Ground state of 23 particles with the Coulomb repulsion 1/r on an open cylinder

23 identical classical particles lie on the cylinder ρ = 1, 0 ≤ z ≤ 8 (ρ is the distance from the z axis). Each of the 253 pairs adds v = 1/r, with r the straight-line distance. Enclose the lowest energy E₀ over all configurations.

Bounds are rounded outwards (lower ones down, upper ones up). Gaps come from the printed bounds.

The tangent in r² at r = 5.96 gives v ≥ 0.25167 − 0.0023618r² (rounded outwards). All points lie in a ball of squared radius 17, so Σ_pairs r² ≤ 8993, and E₀ ≥ 42.4. A regular 23-gon at ρ = 1 has the distances 0.272, 0.54, 0.797, 1.039, 1.262, 1.462, 1.634, 1.776, 1.885, 1.958, 1.995. Unrounded, they give v = 3.67, 1.85, 1.26, 0.962, 0.792, 0.684, 0.612, 0.563, 0.531, 0.511, 0.501, so E₀ ≤ 275.

The best of 600 numerical descents (point group Cs), with its particles grouped by place on the meridian, and with distances and energies from the unrounded positions:
particles | ρ | z | azimuths φ (°) | nearest r | Σv within
6 | 1 | 0 | 0 60 120 180 240 300 | 0.995 | 10.964
3 | 1 | 1.786 | 90 210 330 | 1.73 | 1.732
3 | 1 | 3.35 to 3.36 | 30 149 270 | 1.72 to 1.74 | 1.732
3 | 1 | 4.96 to 5 | 90 210 330 | 1.731 | 1.732
3 | 1 | 6.48 to 6.51 | 29 151 270 | 1.52 to 1.55 | 1.732
5 | 1 | 8 | 55 125 198 270 341 | 1.16 to 1.17 | 6.883
Pairs between rows add 60.833. The total, verified and rounded up, gives E₀ ≤ 85.61.

Let K(x, x′) = Σ_m K_m(s, s′) cos m(φ − φ′), s being the place on the meridian. If each K_m is a positive semidefinite form in a few functions of s, then Σ_ij K, with i = j included, is a sum of squares. Subtracting it and sharing the one-body terms among the pairs gives E₀ ≥ 253 min [v − 2K(x, x′) + W(x) + W(x′)] with W = −K(x, x)/22. With functions adapted to the trial configuration above, a semidefinite program picks K at sampled positions, and the minimum is then bounded rigorously on small cells that cover all positions. Its dual, the relaxed optimum, is a pair distribution that no configuration need have. The table gives its (uncertified) particle count and mean z in zones cut midway between the rows above. Gaps are relative to 23a|v′(a)| = 15.1, with a = 1.52 the median nearest distance.
functions for m = 0, 1, … | relaxed optimum | lower bound | gap | seconds
6 4 | 6.73 at ≈0, 1.69 at 1.74, 3.04 at 3.07, 3 at 4.86, 1.59 at 6.14, 6.95 at 8 | 78.58 | 47% | 5.8
8 6 3 | 6.79 at ≈0, 2.29 at 2.1, 2.47 at 3.19, 3.16 at 5.04, 1.48 at 6.06, 6.81 at 8 | 82.10 | 23% | 7.1
11 9 7 5 | 5.89 at ≈0, 3.32 at 1.88, 2.34 at 3.39, 2.92 at 4.88, 2.55 at 6.26, 5.98 at 8 | 84.65 | 6.4% | 7.6
13 12 12 10 8 4 | 5.53 at ≈0, 3.05 at 1.67, 2.94 at 3.22, 2.95 at 4.81, 3 at 6.34, 5.53 at 8 | 85.41 | 1.3% | 17
13 12 12 12 12 9 4 | 5.51 at ≈0, 3 at 1.65, 3 at 3.2, 2.99 at 4.81, 3 at 6.36, 5.5 at 8 | 85.44 | 1.1% | 21

A harmonic costs nothing on a thin ring where its own sum vanishes. On the trial's largest row, the unrounded angles give Σ_ij cos m(φ − φ′) = 3×10⁻⁷, 6×10⁻⁸, 0.002, 3×10⁻⁷, 8×10⁻⁶, 35.99 for m = 1 to 6. Of the best kernel's gap of 0.17 (with shares from unrounded values), 58% is the trial's Σ_ij K, led by m = 0 (55%) and m = 3 (3%). Passing from sampled positions to whole cells loses 12%, and the rest is pairs above the minimum.

The number n of particles with 1 < z < 7 is 12 in the trial and 11.99 in the best kernel's relaxed optimum. Once n is fixed, pairs with two, one or no particles there can have separate minima. For n = 12 a new kernel gives 66 × 0.3383 + 132 × 0.33767 + 55 × 0.33717 ≥ 85.44. One more kernel is made for n = 0 to 11 together and one for n = 13 to 23 together (84 s in all), and each n takes the best bound from any kernel, the earlier ones included:
n | E, at least
0 to 9 | 85.80
10 | 85.64
11 | 85.49
12 | 85.44
13 | 85.64
14 | 86.00
15 to 23 | 86.34
Bounds above 85.61 rule out all but n = 11 and 12 for a ground state. In all, 85.44 ≤ E₀ ≤ 85.61, a gap of 1.1% against the tangent's 286%.